The spinless Salpeter equation for a particle of mass 5 in a potential that changes its power

In the continuum in three dimensions (ħ = c = 1), H = √(p² + 25) + V(r), with V = 4(1 + r²)^(3/4). Bound the lowest level E for ℓ = 0, 1 and 3. Gaps are relative to the kinetic energy, without the rest mass.

Bounds are rounded outwards (lower ones down, upper ones up). Gaps and other percentages come from the printed numbers.

Two local substitutes for the root give lower bounds. One is Herbst's inequality, which in the sector ℓ is |p| ≥ C/r with C = 2Γ(ℓ/2 + 1)²/Γ(ℓ/2 + ½)². It's applied after √(p² + 25) ≥ s|p| + 5√(1 − s²) for any s in [0, 1]. The other uses that the square root is operator monotone: for any φ(r), 25 + p² ≥ M = 25 + φ′ + (2ℓ + 2)φ/r − φ², so H ≥ V + √M if M ≥ 0. From above, the root lies below each tangent (25 + p² + μ²)/(2μ), which gives a Schrödinger operator, and Ritz's method can take it exactly in momentum space. All bounds are proved in interval arithmetic. Brackets show the gap to the best bound on the other side.

For ℓ = 0, where the kinetic energy is about 0.781 (uncertified):
- With C = 2/π and s = 0.36, V + 0.36C/r ≥ 5.016, with its minimum at r ≈ 0.34, and the mass adds about 4.6648, so E ≥ 9.680 (107%).
- φ = 21.89r/(4 + r²) gives M = 25 + 65.67/(4 + r²) − 522.9521r²/(4 + r²)² and E ≥ 10.435 (10%), tightest at r = 0.
- φ = 27r/(4 + r²) − 1.8r/√(4 + r²) gives M = 25 − 5.4/√(4 + r²) + 81/(4 + r²) − 3.24r²/(4 + r²) + 99r²/(4 + r²)^(3/2) − 783r²/(4 + r²)² and E ≥ 10.493 (3.1%), tightest at r ≈ 0.51.
- The best φ solves a Klein–Gordon problem: a validated node count shows 25 + p² ≥ max(10.5118 − V, 0)², so E ≥ 10.5118 (0.66%).
- The nonrelativistic tangent μ = 5 adds 5 to the level of p²/10 + V, at most 5.60344, so E ≤ 10.6035 (12%).
- The tangent μ = 5.78 adds about 5.05263 to the level of p²/11.56 + V, at most 5.49358, so E ≤ 10.5463 (4.4%).
- The radial function e^(−3.3r) has ⟨V⟩ ≈ 4.775662 and ⟨p²⟩ = 10.89, so Jensen's inequality would put its kinetic term below 5.99083. Its momentum density, ∝ p²/(p² + 10.89)⁴, gives about 5.889339, so E ≤ 10.6651 (20%).
- Polynomials of 4, 6 and 8 terms times e^(−10r) give E ≤ 10.559264, 10.516989 and 10.516982 (3.2 s).
So 10.5118 ≤ E ≤ 10.516982, a gap of 0.66%. The last Ritz step gained 0.14% of that.

For ℓ = 1, where the kinetic energy is about 1.28 (uncertified):
- With C = π/2 and s = 0.52, V + 0.52C/r ≥ 6.357, with its minimum at r ≈ 0.52, and the mass adds about 4.271, so E ≥ 10.62 (66%).
- φ = 23.8r/(4 + r²) gives M = 25 + 119/(4 + r²) − 614.04r²/(4 + r²)² and E ≥ 11.393 (5.3%), tightest at r ≈ 0.35.
- φ = 31r/(4 + r²) − 3.44r/(2 + r) gives M = 25 − 17.2/(2 + r) + 155/(4 + r²) + 3.44r/(2 + r)² − 11.8336r²/(2 + r)² + 213.28r²/((2 + r)(4 + r²)) − 1023r²/(4 + r²)² and E ≥ 11.426 (2.7%), tightest at r = 0.
- The best φ gives E ≥ 11.4539 (0.51%).
- The nonrelativistic tangent μ = 5 adds 5 to the level of p²/10 + V, at most 6.64934, so E ≤ 11.6494 (15%).
- The tangent μ = 6.3 adds about 5.13413 to the level of p²/12.6 + V, at most 6.36758, so E ≤ 11.5018 (3.7%).
- The radial function r e^(−4.1r) has ⟨V⟩ ≈ 5.24094 and ⟨p²⟩ = 16.81, so Jensen's inequality would put its kinetic term below 6.46607. Its momentum density, ∝ p⁴/(p² + 16.81)⁶, gives about 6.35955, so E ≤ 11.6005 (11%).
- Polynomials of 4, 6 and 8 terms times r e^(−12r) give E ≤ 11.6463, 11.4646 and 11.4604 (3.4 s).
So 11.4539 ≤ E ≤ 11.4604, a gap of 0.51%.

For ℓ = 3, where the kinetic energy is about 2.23 (uncertified):
- With C = 9π/8 and s = 0.68, V + 0.68C/r ≥ 8.792, with its minimum at r ≈ 0.77, and the mass adds about 3.666, so E ≥ 12.45 (34%).
- φ = 27.7r/(4 + r²) gives M = 25 + 249.3/(4 + r²) − 822.69r²/(4 + r²)² and E ≥ 13.163 (2.5%), tightest at r ≈ 0.81.
- φ = 44r/(4 + r²) − 4.39r/√(1 + r²) gives M = 25 − 39.51/√(1 + r²) − 19.2721r²/(1 + r²) + 396/(4 + r²) + 4.39r²/(1 + r²)^(3/2) + 386.32r²/((4 + r²)√(1 + r²)) − 2024r²/(4 + r²)² and E ≥ 13.191 (1.2%), tightest at r ≈ 0 and 0.91.
- The best φ gives E ≥ 13.2115 (0.31%).
- The nonrelativistic tangent μ = 5 adds 5 to the level of p²/10 + V, at most 8.69410, so E ≤ 13.6941 (22%).
- The tangent μ = 7.2 adds about 5.33611 to the level of p²/14.4 + V, at most 7.93829, so E ≤ 13.2744 (2.8%).
- The radial function r³ e^(−5.5r) has ⟨V⟩ ≈ 6.02742 and ⟨p²⟩ = 30.25, so Jensen's inequality would put its kinetic term below 7.43304. Its momentum density, ∝ p⁸/(p² + 30.25)¹⁰, gives about 7.31173, so E ≤ 13.3392 (5.7%).
- Polynomials of 4, 6 and 8 terms times r³ e^(−12r) give E ≤ 13.31770, 13.21854 and 13.21832 (3.7 s).
So 13.2115 ≤ E ≤ 13.21832, a gap of 0.31%. The last Ritz step gained 3.2% of that.

The step from ℓ = 0 to ℓ = 1 is therefore between 0.936 and 0.949.